What does it cost to align the spins of Es²²⁺?

The einsteinium ion Es²²⁺ has 77 electrons and a fixed nucleus, with H = Σᵢ(−½∇ᵢ² − 99/rᵢ) + W (continuum, nonrelativistic, atomic units), where W sums 1/rᵢⱼ over 2926 pairs. Bound the lowest energy E(S) at total spin S = 1/2, 13/2, 23/2, 35/2, 47/2, 57/2, 67/2, 75/2 and 77/2, and compare it with the ground state's, E₀.

Bounds, including those on the percentage cost of full polarization, are rounded outwards (lower ones down, upper ones up). Gaps and percentages come from the printed numbers.

The Hartree–Fock determinant [Xe] 4f¹⁴ 5d⁹ ²D gives E₀ ≤ −30383. A multiplet of spin S or more has a component with 77/2 + S electrons up and 77/2 − S down, which fill levels separately. Without W, shell n holds n² of each at −4900.5/n²:

S | up, by shell | down, by shell | Σ 1/(2n²) | E(S) ≥
1/2 | 1 + 4 + 9 + 16 + 9 | 1 + 4 + 9 + 16 + 8 | 217/50 | −42537
13/2 | 1 + 4 + 9 + 16 + 15 | 1 + 4 + 9 + 16 + 2 | 217/50 | −42537
23/2 | 1 + 4 + 9 + 16 + 20 | 1 + 4 + 9 + 13 | 689/160 | −42206
35/2 | 1 + 4 + 9 + 16 + 25 + 1 | 1 + 4 + 9 + 7 | 1219/288 | −41485
47/2 | 1 + 4 + 9 + 16 + 25 + 7 | 1 + 4 + 9 + 1 | 1189/288 | −40464
57/2 | 1 + 4 + 9 + 16 + 25 + 12 | 1 + 4 + 5 | 71/18 | −38660
67/2 | 1 + 4 + 9 + 16 + 25 + 17 | 1 + 4 | 269/72 | −36618
75/2 | 1 + 4 + 9 + 16 + 25 + 21 | 1 | 79/24 | −32262
77/2 | 1 + 4 + 9 + 16 + 25 + 22 | 0 | 101/36 | −27498

This already excludes S = 77/2 for the ground state. Smearing the 77 electrons to Gaussians of width s lowers their repulsion, and their difference from a screening charge (charges q shaped like exp(−r²/a²)) has a positive Coulomb energy. Dropping that square gives Onsager's inequality W ≥ Σᵢu(rᵢ) − D, with u(r) = maxₛ[Σq erf(r/√(a² + s²))/r − 1/(√(2π)s)] and D = ΣΣqq′/√(π(a² + a′²)). That leaves independent electrons, whose lowest levels we add up. In −½∇² − 99/r + u with no condition on the spin, (q, a) = (3.3, 0.02), (13.3, 0.07), (33.1, 0.21), (27, 0.51) gives D ≤ 10198.08 and, per electron, the lower bounds 1s² −4351.13, 2s² −787.85, 2p⁶ −766.62, 3s² −220.30, 3p⁶ −209.39, 3d¹⁰ −188.45, 4s² −72.83, 4p⁶ −67.54, 4d¹⁰ −57.50, 4f¹⁴ −43.52, 5s² −30.29, 5p⁶ −28.00, 5d⁹ −23.81, so E₀ ≥ −20637.17 − 10198.08 ≥ −30836.

Refitting the screening for each S, and taking a determinant of that spin, brackets each excitation energy:

S | determinant | E(S) ≤ | E(S) ≥ | E(S) − E₀
1/2 | [Xe] 4f¹⁴ 5d⁹ | −30383 | −30836 | 0 to 453
13/2 | [Kr] 4d¹⁰ 4f¹⁴ 5s² 5p⁴ 5d⁵ 5f⁶ | −30345 | −30795 | 0 to 491
23/2 | [Kr] 4d¹⁰ 4f¹¹ 5s 5p³ 5d⁵ 5f⁷ 6s 6p³ | −30240 | −30679 | 0 to 596
35/2 | [Kr] 4d⁸ 4f⁷ 5s 5p³ 5d⁵ 5f⁷ 5g⁶ 6s 6p³ | −30013 | −30434 | 0 to 823
47/2 | [Ar] 3d¹⁰ 4s² 4p³ 4d⁵ 4f⁷ 5s 5p³ 5d⁵ 5f⁷ 5g⁹ 6s 6p³ 6d³ | −29680 | −30080 | 303 to 1156
57/2 | [Ar] 3d⁶ 4s 4p³ 4d⁵ 4f⁷ 5s 5p³ 5d⁵ 5f⁷ 5g⁹ 6s 6p³ 6d⁵ 6f³ | −28813 | −29178 | 1205 to 2023
67/2 | [Ne] 3s 3p³ 3d⁵ 4s 4p³ 4d⁵ 4f⁷ 5s 5p³ 5d⁵ 5f⁷ 5g⁹ 6s 6p³ 6d⁵ 6f⁷ 7s | −27654 | −27976 | 2407 to 3182
75/2 | 1s² 2s 2p³ 3s 3p³ 3d⁵ 4s 4p³ 4d⁵ 4f⁷ 5s 5p³ 5d⁵ 5f⁷ 5g⁹ 6s 6p³ 6d⁵ 6f⁷ 6g⁴ 7s | −24294 | −24545 | 5838 to 6542
77/2 | 1s 2s 2p³ 3s 3p³ 3d⁵ 4s 4p³ 4d⁵ 4f⁷ 5s 5p³ 5d⁵ 5f⁷ 5g⁹ 6s 6p³ 6d⁵ 6f⁷ 6g⁵ 7s | −19820 | −20033 | 10350 to 11016

Here are the certificates for four of these rows. For S = 35/2, (q, a) = (3.3, 0.02), (13.5, 0.071), (27.5, 0.2), (32.1, 0.56) and D ≤ 9403.30 (the unrounded sum of self-energies near 217, 1024, 1509, 734 and cross terms near 681, 509, 213, 1974, 866, 1675). For S = 47/2, (q, a) = (3, 0.019), (11, 0.064), (25, 0.17), (37.3, 0.56) and D ≤ 9006.52 (the unrounded sum of self-energies near 189, 754, 1467, 991 and cross terms near 558, 495, 225, 1708, 821, 1798). For S = 67/2, (q, a) = (3.2, 0.02), (11.5, 0.068), (25.6, 0.24), (35.8, 0.66) and D ≤ 7514.08 (the unrounded sum of self-energies near 204, 776, 1089, 775 and cross terms near 586, 384, 196, 1332, 700, 1473). For S = 77/2, (q, a) = (3, 0.03), (11, 0.1), (28.5, 0.28), (34.3, 0.73) and D ≤ 6439.21 (the unrounded sum of self-energies near 120, 483, 1157, 643 and cross terms near 357, 343, 159, 1190, 578, 1411). Lower bounds on the filled levels:

subshell | S = 35/2 | S = 47/2 | S = 67/2 | S = 77/2
1s | 1↑ 1↓ −4368.51 | 1↑ 1↓ −4377.75 | 1↑ 1↓ −4434.10 | 1↑ −4544.10
2s | 1↑ 1↓ −804.16 | 1↑ 1↓ −813.28 | 1↑ 1↓ −861.65 | 1↑ −917.81
2p | 3↑ 3↓ −783.16 | 3↑ 3↓ −792.45 | 3↑ 3↓ −842.55 | 3↑ −907.07
3s | 1↑ 1↓ −234.76 | 1↑ 1↓ −242.25 | 1↑ −274.43 | 1↑ −297.52
3p | 3↑ 3↓ −224.03 | 3↑ 3↓ −231.67 | 3↑ −265.35 | 3↑ −290.96
3d | 5↑ 5↓ −203.50 | 5↑ 5↓ −211.52 | 5↑ −248.84 | 5↑ −278.08
4s | 1↑ 1↓ −82.54 | 1↑ 1↓ −87.80 | 1↑ −103.42 | 1↑ −113.04
4p | 3↑ 3↓ −77.35 | 3↑ −82.68 | 3↑ −98.81 | 3↑ −109.20
4d | 5↑ 3↓ −67.60 | 5↑ −73.12 | 5↑ −90.47 | 5↑ −101.71
4f | 7↑ −54.43 | 7↑ −60.29 | 7↑ −79.89 | 7↑ −90.94
5s | 1↑ −34.38 | 1↑ −36.53 | 1↑ −43.69 | 1↑ −47.50
5p | 3↑ −32.00 | 3↑ −34.12 | 3↑ −41.33 | 3↑ −45.35
5d | 5↑ −27.62 | 5↑ −29.69 | 5↑ −37.04 | 5↑ −41.17
5f | 7↑ −21.98 | 7↑ −23.97 | 7↑ −31.41 | 7↑ −35.21
5g | 6↑ −15.98 | 9↑ −17.96 | 9↑ −24.52 | 9↑ −27.67
6s | 1↑ −17.93 | 1↑ −18.68 | 1↑ −21.46 | 1↑ −22.73
6p | 3↑ −16.85 | 3↑ −17.57 | 3↑ −20.30 | 3↑ −21.61
6d | empty | 3↑ −15.58 | 5↑ −18.20 | 5↑ −19.47
6f | empty | empty | 7↑ −15.50 | 7↑ −16.52
6g | empty | empty | empty | 5↑ −13.04
7s | empty | empty | 1↑ −12.80 | 1↑ −13.08

So E(35/2) ≥ −21030.69 − 9403.30 ≥ −30434, E(47/2) ≥ −21072.65 − 9006.52 ≥ −30080, E(67/2) ≥ −20461.00 − 7514.08 ≥ −27976 and E(77/2) ≥ −13593.42 − 6439.21 ≥ −20033. As −30080 > −30383, every ground state of Es²²⁺ has S ≤ 45/2. S = 35/2 is not excluded: its determinant is 370 above the best one, but its gap is 421. Between neighbouring rows the bounds prove E(47/2) < E(57/2), E(57/2) < E(67/2), E(67/2) < E(75/2) and E(75/2) < E(77/2).

Each gap, split by evaluating the steps in the determinant, against its exchange energy X (uncertified):

S | gap | smearing loss | dropped square | the rest | X | gap/X
1/2 | 453 | 197 | 253 | 3 | 467 | 0.97
13/2 | 450 | 195 | 251 | 4 | 468 | 0.96
23/2 | 439 | 190 | 245 | 4 | 462 | 0.95
35/2 | 421 | 182 | 237 | 2 | 456 | 0.92
47/2 | 400 | 170 | 227 | 3 | 453 | 0.88
57/2 | 365 | 154 | 208 | 3 | 436 | 0.84
67/2 | 322 | 133 | 185 | 4 | 425 | 0.76
75/2 | 251 | 100 | 149 | 2 | 394 | 0.64
77/2 | 213 | 78 | 133 | 2 | 370 | 0.58

From S = 1/2 to 77/2 the antiparallel pairs, which no Fermi hole keeps apart, go from 1482 to 0, and the smearing loss from 42% to 21% of X. Full polarization costs between 34.0% and 35.8% of the total binding energy.